The order of the low levels of Be₂Li⁹⁺ (isosceles triangle with apex angle 120°, R = 0.5 bohr)

Two electrons move in the continuum around fixed nuclei: Be(1) and Be(2) are each a distance R from Li, at an angle of 120°, where R = 0.5. In atomic units Ĥ = h₁ + h₂ + 1/r₁₂, with h = −∇²/2 − 4/r_Be(1) − 3/r_Li − 4/r_Be(2). Energies omit the nuclear repulsion, 2·12/0.5 + 16/0.866 ≈ 66.48. The point group is C2v, with Be(1) at (0, 0.43, −0.07), Li at (0, 0, 0.18) and Be(2) at (0, −0.43, −0.07). Levels are numbered 1¹A₁, 2¹A₁, … in each sector. How much of their order can be proved?

Bounds are rounded outwards (lower ones down, upper ones up). Gaps come from the printed numbers.

The states of h below −5 are counted by the eigenvalues above 1 of its Birman–Schwinger kernel. Expanding that in 1518 Sturmians, with a bound on the rest, shows that eigenvalue number 14 is at most 0.968, so there are only 13: 6×a₁ + 3×b₂ + 3×b₁ + a₂. Gaussian orbitals |i⟩ approximate those, and 5×a₁ + 3×b₂ + a₂ + 2×b₁ more allow for correlation. Bounds on their residuals prove h ≥ Σ eᵢ|i⟩⟨i| − 5(1 − P), where P projects on all 24. These are the main ones used below, with their radius about the centre of charge, their mean inverse distance from each kind of centre (which shows where they sit) and their e:

orbital | √⟨r²⟩ | ⟨1/r_Be(1)⟩ | ⟨1/r_Li⟩ | e
1a₁ | 0.437 | 2.51 | 3.19 | −21.391
1b₂ | 0.566 | 2.94 | 1.94 | −16.783
2a₁ | 0.641 | 1.86 | 2.61 | −11.908
1b₁ | 0.735 | 1.46 | 1.69 | −10.367
3a₁ | 0.87 | 1.54 | 1.70 | −9.063
4a₁ | 1.0 | 1.36 | 1.19 | −7.938
2b₂ | 1.0 | 1.24 | 1.23 | −6.959
1a₂ | 1.0 | 1.20 | 1.14 | −6.729
3b₂ | 1.3 | 1.12 | 0.98 | −6.599

Without repulsion a configuration has its bare energy, the sum of its e. A state with an electron outside P is only known to lie above −21.391 − 5 = −26.391, a ceiling on every bound from these orbitals. Bazley's projection restores part of the repulsion: by Cauchy–Schwarz, 1/r₁₂ is at least the operator that is (Q r₁₂ Q)⁻¹ on a set Q of configurations and 0 elsewhere, so that replacement lowers every level. Here Q holds all 576 products, and the true Ĥ in the same space gives upper bounds (12 s). Each gap is relative to the level's distance below the one-electron ion at −21.387.

level | leading configuration (uncertified) | its bare energy | lower | upper | gap
1¹A₁ | (1a₁)² 99% | −21.391 − 21.391 = −42.782 | −40.667 | −40.538 | 0.67%
1³B₂ | 1a₁ 1b₂ over 99% | −21.391 − 16.783 = −38.174 | −36.798 | −36.772 | 0.17%
1¹B₂ | 1a₁ 1b₂ 99% | −21.391 − 16.783 = −38.174 | −35.842 | −35.640 | 1.4%
2¹A₁ | (1b₂)² 69% | −16.783 − 16.783 = −33.566 | −31.898 | −31.786 | 1.1%
1³A₁ | 1a₁ 2a₁ over 99% | −21.391 − 11.908 = −33.299 | −31.854 | −31.819 | 0.34%
3¹A₁ | 1a₁ 2a₁ 69% | −21.391 − 11.908 = −33.299 | −31.219 | −31.034 | 1.9%
1³B₁ | 1a₁ 1b₁ over 99% | −21.391 − 10.367 = −31.758 | −30.430 | −30.399 | 0.34%
1¹B₁ | 1a₁ 1b₁ 98% | −21.391 − 10.367 = −31.758 | −30.192 | −30.101 | 1.0%
2³A₁ | 1a₁ 3a₁ 98% | −21.391 − 9.063 = −30.454 | −29.220 | −29.179 | 0.53%
4¹A₁ | 1a₁ 3a₁ 93% | −21.391 − 9.063 = −30.454 | −28.980 | −28.841 | 1.9%
3³A₁ | 1a₁ 4a₁ 98% | −21.391 − 7.938 = −29.329 | −28.232 | −28.192 | 0.59%
5¹A₁ | 1a₁ 4a₁ 94% | −21.391 − 7.938 = −29.329 | −28.126 | −28.026 | 1.5%
2¹B₂ | 1a₁ 2b₂ 68% | −21.391 − 6.959 = −28.350 | −27.392 | −27.351 | 0.69%
2³B₂ | 1b₂ 2a₁ 73% | −16.783 − 11.908 = −28.691 | −27.389 | −27.357 | 0.54%
3³B₂ | 1a₁ 2b₂ 61% | −21.391 − 6.959 = −28.350 | −27.257 | −27.208 | 0.84%
1³A₂ | 1a₁ 1a₂ 98% | −21.391 − 6.729 = −28.120 | −27.096 | −27.031 | 1.2%
1¹A₂ | 1a₁ 1a₂ 94% | −21.391 − 6.729 = −28.120 | −27.090 | −27.019 | 1.3%
4³B₂ | 1a₁ 3b₂ 85% | −21.391 − 6.599 = −27.990 | −27.080 | −27.042 | 0.67%
3¹B₂ | 1a₁ 3b₂ 89% | −21.391 − 6.599 = −27.990 | −27.074 | −26.999 | 1.3%
4¹B₂ | 1b₂ 2a₁ 60% | −16.783 − 11.908 = −28.691 | −26.844 | −26.684 | 3.0%

The same calculation puts every other level at −26.403 or above, so exactly 11·1 + 9·3 = 38 states lie lower, counting each level's spin and spatial degeneracy. The proved order is 1¹A₁ < 1³B₂ < 1¹B₂ < {2¹A₁, 1³A₁} < 3¹A₁ < 1³B₁ < 1¹B₁ < 2³A₁ < 4¹A₁ < 3³A₁ < 5¹A₁ < {2¹B₂, 2³B₂} < 3³B₂ < {1³A₂, 1¹A₂, 4³B₂, 3¹B₂} < 4¹B₂, with overlapping enclosures in braces. Repulsion puts 3¹B₂ below 4¹B₂, although 1a₁ 3b₂ starts 0.701 above 1b₂ 2a₁.

Separate Temple–Lehmann bounds with correlated Gaussians narrow 1¹A₁ to [−40.5438107, −40.5437779], 1³B₂ to [−36.7729872, −36.7729589] and 1¹B₂ to [−35.6509035, −35.6508595].

Where one configuration makes up at least half of both a triplet and a singlet of the same symmetry, the best of these enclosures test Hund's rule. The means are those of the pure configuration in each spin:

configuration | levels | ⟨r₁₂⟩ | ⟨1/r₁₂⟩ | singlet − triplet | lower level
1a₁ 1b₂ | 1³B₂, 1¹B₂ | 0.803, 0.505 | 1.41, 2.63 | [1.1220554, 1.1221277] | triplet
1a₁ 2a₁ | 1³A₁, 3¹A₁ | 0.773, 0.647 | 1.50, 2.16 | [0.600, 0.820] | triplet
1a₁ 1b₁ | 1³B₁, 1¹B₁ | 0.842, 0.743 | 1.38, 1.73 | [0.207, 0.329] | triplet
1a₁ 3a₁ | 2³A₁, 4¹A₁ | 0.907, 0.862 | 1.31, 1.67 | [0.199, 0.379] | triplet
1a₁ 4a₁ | 3³A₁, 5¹A₁ | 1.03, 1.02 | 1.13, 1.28 | [0.066, 0.206] | triplet
1b₂ 2a₁ | 2³B₂, 4¹B₂ | 0.848, 0.728 | 1.39, 1.86 | [0.513, 0.705] | triplet
1a₁ 2b₂ | 3³B₂, 2¹B₂ | 1.04, 1.03 | 1.14, 1.24 | [−0.184, −0.094] | singlet
1a₁ 1a₂ | 1³A₂, 1¹A₂ | 1.06, 1.05 | 1.11, 1.20 | [−0.059, 0.077] | undecided
1a₁ 3b₂ | 4³B₂, 3¹B₂ | 1.27, 1.26 | 0.936, 1.05 | [−0.032, 0.081] | undecided